Checking a proposed bound for nine Pauli strings on five qubits

Each site has a spin ½ with Pauli matrices X, Y, Z, and a string is a product of these. A bound on the lowest eigenvalue E₀ is claimed by adding the numbered lines. Is the proof sound, and is the claim true?
  (a) H = −X₃ − X₁X₃ + Y₁X₃ + X₁Z₃ + Y₁X₄ − X₁Z₅ + Z₁Z₅ − Z₂Z₃ − Z₁X₂X₅
    (1) −X₃ + Y₁X₃ − Z₂Z₃ ≥ −√3, as these anticommute
    (2) −X₁X₃ + X₁Z₃ + Y₁X₄ − Z₁X₂X₅ + Z₁Z₅ ≥ −√5, as these anticommute
    (3) −X₁Z₅ ≥ −1
    Claim: E₀ ≥ −1 − √3 − √5
  (b) H = 2X₃ + X₁X₃ + 3Y₁X₃ + 3X₁Z₃ − 2Y₁X₄ + 2X₁Z₅ − 2Z₁Z₅ + 3Z₂Z₃ + 3Z₁X₂X₅
    (1) 2X₃ ≥ −2
    (2) X₁X₃ + 3Y₁X₃ + 3Z₂Z₃ + 3Z₁X₂X₅ ≥ −2√7, as these anticommute
    (3) 3X₁Z₃ − 2Y₁X₄ + 2X₁Z₅ − 2Z₁Z₅ ≥ −√21, as these anticommute
    Claim: E₀ ≥ −2 − 2√7 − √21

Proved bounds are rounded outwards (lower ones down, upper ones up). Percentages come from the rounded numbers as printed.

(a) Line by line:
(1) X₃ and Y₁X₃ commute, and leave the cross term 2(−X₃)(Y₁X₃) = −2Y₁. The square is 3 − 2Y₁, so the minimum is −√5, not −√3.
(2) (−X₁X₃ + X₁Z₃ + Y₁X₄ − Z₁X₂X₅ + Z₁Z₅)² = 5, so the minimum is −√5.
(3) (−X₁Z₅)² = 1, so the minimum is −1.
The left sides add up to H. With line (1) corrected, the argument proves only E₀ ≥ −√5 − √5 − 1 = −1 − 2√5 ≥ −5.4722, against the claimed −1 − √3 − √5 ≈ −4.9681.

For an upper bound, take these blocks side by side (unnormalized, with Z = 1 on ↑):
  (2 + 2i)|↑↑⟩ + (4 + 2i)|↑↓⟩ + (3 − i)|↓↑⟩ + 7|↓↓⟩ on sites 1 and 3, with ⟨X₁⟩ = 64/87, ⟨Y₁⟩ = −44/87, ⟨Z₁⟩ = −31/87, ⟨X₃⟩ = 22/29, ⟨Z₃⟩ = −17/29, ⟨X₁X₃⟩ = 16/29, ⟨X₁Z₃⟩ = ⟨Y₁X₃⟩ = −16/29
  |↑↓⟩ − 7|↓↑⟩ on sites 2 and 5, with ⟨Z₂⟩ = −24/25, ⟨Z₅⟩ = 24/25, ⟨X₂X₅⟩ = −7/25
  |↑⟩ + |↓⟩ on site 4, with ⟨X₄⟩ = 1
A term's mean is the product of its parts' means in the blocks. This gives ⟨H⟩ = −22/29 − 16/29 − 16/29 − 16/29 − 44/87 − (64/87)·(24/25) + (−31/87)·(24/25) − (−24/25)·(−17/29) − (−31/87)·(−7/25) = −3357/725 ≤ −4.6303. That does not contradict the claim.

On any set of mutually anticommuting strings P, Σ⟨P⟩² ≤ 1, because the operator Σ⟨P⟩P has the mean Σ⟨P⟩² and squares to that same number. These inequalities can be added with weights. The weighted sets
  2 × {X₃, Z₂Z₃}
  1 × {X₁X₃, Y₁X₃, Z₂Z₃, Z₁X₂X₅}
  3 × {X₁X₃, X₁Z₃, Y₁X₄, Z₁Z₅, Z₁X₂X₅}
  2 × {Y₁X₃, X₁Z₅, Z₁Z₅}
add up to 2⟨X₃⟩² + 4⟨X₁X₃⟩² + 3⟨Y₁X₃⟩² + 3⟨X₁Z₃⟩² + 3⟨Y₁X₄⟩² + 2⟨X₁Z₅⟩² + 5⟨Z₁Z₅⟩² + 3⟨Z₂Z₃⟩² + 4⟨Z₁X₂X₅⟩² ≤ 8. By Cauchy–Schwarz, with each squared coupling divided by its coefficient in that sum,
  ⟨H⟩² ≤ 8·(1/2 + 1/4 + 1/3 + 1/3 + 1/3 + 1/2 + 1/5 + 1/3 + 1/4) = 364/15,
so E₀ ≥ −4.9262. The claim is true, though its proof was not sound.

Hence −4.9262 ≤ E₀ ≤ −4.6303, a gap of 6.4% of the trial energy's depth below the spectrum's mean (at 0). Numerically (uncertified) E₀ ≈ −4.8664, so the upper bound has 80% of the slack.

(b) Line by line:
(1) (2X₃)² = 4, so the minimum is −2.
(2) (X₁X₃ + 3Y₁X₃ + 3Z₂Z₃ + 3Z₁X₂X₅)² = 28, so the minimum is −2√7.
(3) X₁Z₃ and X₁Z₅ commute, and leave the cross term 2(3X₁Z₃)(2X₁Z₅) = 12Z₃Z₅. The square is 21 + 12Z₃Z₅, so the minimum is −√33, not −√21.
The left sides add up to H. With line (3) corrected, the argument proves only E₀ ≥ −2 − 2√7 − √33 ≥ −13.0361, against the claimed −2 − 2√7 − √21 ≈ −11.8741.

For an upper bound, take these blocks side by side:
  (1 − 2i)|↑↑⟩ + (−4 + 2i)|↑↓⟩ + (3 + i)|↓↑⟩ − 7|↓↓⟩ on sites 1 and 3, with ⟨X₁⟩ = 29/42, ⟨Y₁⟩ = 1/2, ⟨Z₁⟩ = ⟨X₁X₃⟩ = −17/42, ⟨X₃⟩ = −29/42, ⟨Z₃⟩ = ⟨X₁Z₃⟩ = −9/14, ⟨Y₁X₃⟩ = −4/7
  6|↑↓⟩ + |↓↑⟩ on sites 2 and 5, with ⟨Z₂⟩ = 35/37, ⟨Z₅⟩ = −35/37, ⟨X₂X₅⟩ = 12/37
  |↑⟩ + |↓⟩ on site 4, with ⟨X₄⟩ = 1
This gives ⟨H⟩ = 2·(−29/42) − 17/42 + 3·(−4/7) + 3·(−9/14) − 2·(1/2) + 2·(29/42)·(−35/37) − 2·(−17/42)·(−35/37) + 3·(35/37)·(−9/14) + 3·(−17/42)·(12/37) ≤ −10.7187. That does not contradict the claim.

The weighted sets
  1 × {X₃, X₁Z₃}
  3 × {X₃, Z₂Z₃}
  4 × {X₁X₃, Y₁X₃, Z₂Z₃, Z₁X₂X₅}
  6 × {X₁X₃, X₁Z₃, Y₁X₄, Z₁Z₅, Z₁X₂X₅}
  4 × {Y₁X₃, X₁Z₅, Z₁Z₅}
add up to 4⟨X₃⟩² + 10⟨X₁X₃⟩² + 8⟨Y₁X₃⟩² + 7⟨X₁Z₃⟩² + 6⟨Y₁X₄⟩² + 4⟨X₁Z₅⟩² + 10⟨Z₁Z₅⟩² + 7⟨Z₂Z₃⟩² + 10⟨Z₁X₂X₅⟩² ≤ 18. By Cauchy–Schwarz,
  ⟨H⟩² ≤ 18·(4/4 + 1/10 + 9/8 + 9/7 + 4/6 + 4/4 + 4/10 + 9/7 + 9/10) = 19563/140,
so E₀ ≥ −11.8210. The claim is true, though its proof was not sound.

Hence −11.8210 ≤ E₀ ≤ −10.7187, a gap of 10% of the trial energy's depth below the spectrum's mean (at 0). Numerically E₀ ≈ −11.6256, so the upper bound has 82% of the slack.